A sum of squares for two coupled anharmonic coordinates

(a) A particle in two dimensions has H = −∇² + V with V = x⁴ + 4x²y² + y²/4 (ħ²/2m = 1). E₀ is its lowest energy. Enclose E₀ between a sum of squares and a Gaussian.
(b) As in (a), with V = x⁴ + 4x²y² + 4y².

Bounds are rounded outwards (lower ones down, upper ones up). Gaps and percentages come from the rounded numbers as printed.

(a) For any real vector field W, H = ΣAᵢ†Aᵢ + U with Aᵢ = ∂ᵢ + Wᵢ and U = V + div W − |W|². So E₀ ≥ min U.

W = (x/2, y/2) has div W = 1 and |W|² = x²/4 + y²/4, so
  U = x⁴ + 4x²y² − x²/4 + 1
    = (x² − 1/8)² + 4x²y² + 63/64
and E₀ ≥ 63/64 > 0.98.

W = (x, y/2) has div W = 3/2 and |W|² = x² + y²/4, so
  U = x⁴ + 4x²y² − x² + 3/2
    = (x² − 1/2)² + 4x²y² + 5/4
and E₀ ≥ 5/4 = 1.25.

Upper bound. Let ψ² be Gaussian with variances (α, β) and mean 0, so that its kinetic energy is 1/(4α) + 1/(4β). Here ⟨V⟩ = 3α² + 4αβ + β/4. With α = 1/4 and β = 1/2, E₀ ≤ (1 + 1/2) + (3/16 + 1/2 + 1/8) = 37/16 < 2.32.

So 1.25 ≤ E₀ ≤ 2.32, a gap of 48% of the zero-point energy. Numerically (uncertified) E₀ ≈ 2.236. On the same scale the lower bounds 0.98 and 1.25 miss it by 56% and 44%, and the upper by 3.8%.

(b) W = (x, y) has div W = 2 and |W|² = x² + y², so
  U = x⁴ + 4x²y² − x² + 3y² + 2
    = (x² − 1/2)² + 4x²y² + 3y² + 7/4
and E₀ ≥ 7/4 = 1.75.

W = (x, 2y) has div W = 3 and |W|² = x² + 4y², so
  U = x⁴ + 4x²y² − x² + 3
    = (x² − 1/2)² + 4x²y² + 11/4
and E₀ ≥ 11/4 = 2.75.

Upper bound. Here ⟨V⟩ = 3α² + 4αβ + 4β. With α = 3/10 and β = 1/5, E₀ ≤ (5/6 + 5/4) + (27/100 + 6/25 + 4/5) = 509/150 < 3.394.

So 2.750 ≤ E₀ ≤ 3.394, a gap of 19% of the zero-point energy. Numerically (uncertified) E₀ ≈ 3.3576. On the same scale the lower bounds 1.750 and 2.750 miss it by 48% and 18%, and the upper by 1.1%.